Weighted clusters for the transverse-field Ising ferromagnet on a 1/7-depleted simple cubic lattice, J = (−1, −1, −1), h = 2

Spins 1/2 with Pauli matrices X, Y, Z sit on an infinite simple cubic lattice with 1/7 of its sites removed. Its 3D cell has six sites (A1 to A6), and A6(−1,0,0) is A6 shifted by (−1,0,0) cells. Each cell's 15 bonds form three symmetry classes:
class 1, J₁ = −1: A1–A2, A1–A6, A2–A6(−1,0,0), A3–A4(1,0,1), A3–A5, A4–A5(0,0,−1) (making chains)
class 2, J₂ = −1: A1–A3, A1–A4(0,−1,0), A2–A4, A2–A5, A3–A6(0,0,1), A5–A6(0,1,1) (making hexagons)
class 3, J₃ = −1: A1–A5(−1,−1,−1), A2–A3(−1,0,0), A4–A6 (making dimers)
H = Σ J ZᵢZⱼ − h Σ Xᵢ counts each bond once, with h = 2. Bound the ground-state energy per site, e.

Bounds are rounded outwards (lower ones down, upper ones up). Gaps and percentages come from the printed numbers.

Let z₁, z₂, z₃ be the means of ⟨ZZ⟩ over each class and x that of ⟨X⟩ over the sites. Then e = −z₁ − z₂ − 0.5 z₃ − 2x. A site's X term anticommutes with its half of its bonds, of norm 2.5. Their squares add, so e ≥ −√(2² + 2.5²) ≥ −3.2016.

Any state bounds e from above. These repeat a unit along the given cell vectors, perhaps with commuting or disjoint gates on top, so that interval arithmetic can evaluate them on the infinite lattice.
optimized unit | repeated by | e ≤
six unentangled spins | (1,0,0) (0,1,0) (0,0,1) | −2.9 + 10⁻⁶
six spins with 15 commuting gates exp(−iθSᶻSᶻ), one a bond, in local axes | (1,0,0) (0,1,0) (0,0,1) | −2.9040
one 13-site and one 11-site cluster | (2,0,0) (1,1,1) (1,−1,1) | −2.9022
one 16-site and one 8-site cluster joined by six 4-site gates | (2,1,1) (1,0,−1) (1,−1,0) | −2.9035

For Anderson's cluster bound, spread one cell's total couplings, −6 for z₁, −6 for z₂, −3 for z₃ and −12 for x, over the matching terms in a cluster, to make an operator W. Averaged over its symmetry copies, ⟨W⟩ = 6e in the ground state, so e ≥ λ/6 for its lowest eigenvalue λ. The weights can be tuned, and other terms added with weights that cancel over equivalent places, since neither changes that average. These are five of 35 clusters tried with tuned weights, each the best trade-off of bound and simplicity in its size range, except II, picked as a weaker contrast:
I, a square with two of its twelve neighbours: A1, A2, A5, A3, A1(1,1,1), A5(−1,−1,−1)
II, a class-3 bond with two of its eight neighbours and two further sites: A1, A5(−1,−1,−1), A2, A3(−1,−1,−1), A4, A6(−1,−1,0)
III, a class-3 bond with six of its eight neighbours: A1, A5(−1,−1,−1), A2, A3(−1,−1,−1), A4(0,−1,0), A6(−1,0,0), A3, A2(−1,−1,−1)
IV, a class-3 bond with its eight neighbours: A1, A5(−1,−1,−1), A2, A3(−1,−1,−1), A4(0,−1,0), A6(−1,0,0), A6, A4(−1,−1,0), A3, A2(−1,−1,−1)
V, a class-1 bond with its eight neighbours and two further sites: A1, A2, A3, A5, A4, A6, A5(−1,−1,−1), A6(−1,0,0), A3(−1,0,0), A4(0,−1,0), A1(−1,0,0), A3(−1,−1,−1)

The table has certified lower bounds on e, with the number of free weights in brackets. The gap is from a row's best bound to the best trial state's energy, relative to that energy's magnitude, 2.9040.
cluster | sites | bonds by class | equal weights | tuned weights | added pair terms | added three-site terms | gap | seconds
I | 6 | 2+2+2 | −3.0655 | −2.9256 (2) | none free | none free | 0.74% | 0.2
II | 6 | 2+2+1 | −2.9845 | −2.9488 (2) | −2.9411 (5) | none free | 1.3% | 0.2
III | 8 | 4+4+1 | −3.0187 | −2.9118 (5) | −2.9114 (9) | none free | 0.25% | 0.3
IV | 10 | 6+4+1 | −3.0759 | −2.9076 (7) | −2.9058 (19) | −2.9056 (33) | 0.055% | 5
V | 12 | 7+6+3 | −2.9559 | −2.9068 (24) | not run | not run | 0.096% | 11
On IV, tuned weights close 98% of the gap from −3.0759, added pair terms 1.0% and added three-site terms 0.12%.

Number the sites of III from 1 to 8. Each row's terms share its weight evenly.
for | terms | equal weight | mean in a ground state of that W | tuned weight
z₁ | 1–3, 2–4 | −3 | 0.830 | −4.3
z₁ | 3–6, 4–5 | −3 | 0.766 | −1.7
z₂ | 1–5, 2–6 | −3 | 0.830 | −3.4
z₂ | 1–7, 2–8 | −3 | 0.670 | −2.6
z₃ | 1–2 | −3 | 0.933 | −3
x | 1, 2 | −3 | 0.259 | −6.6
x | 3, 4 | −3 | 0.510 | −2.4
x | 5, 6 | −3 | 0.510 | −2
x | 7, 8 | −3 | 0.730 | −1
Equal weights let x be 0.259 on site 1 but 0.730 on the equivalent site 7. Tuning gives these two terms the weights −3.3 and −0.50, and both means become 0.429 in a mixture of the tuned W's lowest states. With these rounded weights, interval Cholesky factorization proves W ≥ −17.4705, so e ≥ −2.9118.

The best lower bound is the table's entry for IV with added three-site terms, whose certificate isn't printed. So −2.9056 ≤ e ≤ −2.9040. Quantum Monte Carlo on 1296 sites at temperature 1/10 gives an uncertified −2.9046 ± 0.0006.

Retuning cluster IV, without added terms, at other values of h gives these bounds, beside its uncertified means:
h | e ≥ | z₁ | z₂ | z₃ | x
0.5 | −2.5251 | 0.99 | 0.99 | 0.99 | 0.10
1 | −2.6005 | 0.96 | 0.96 | 0.96 | 0.20
1.5 | −2.7272 | 0.91 | 0.91 | 0.91 | 0.31
2.5 | −3.1468 | 0.71 | 0.72 | 0.71 | 0.54
3 | −3.4544 | 0.56 | 0.56 | 0.55 | 0.69
4 | −4.2560 | 0.29 | 0.30 | 0.27 | 0.88
Used as a trial state at another h, the original ground state has energy e + (−x)(h − 2), which can't be below that row's bound. Since e ≤ −2.9040, h = 2.5 gives x ≤ (−3.1468 + 2.9040)/(−0.5) ≤ 0.486 and h = 1.5 gives x ≥ (−2.7272 + 2.9040)/0.5 ≥ 0.353.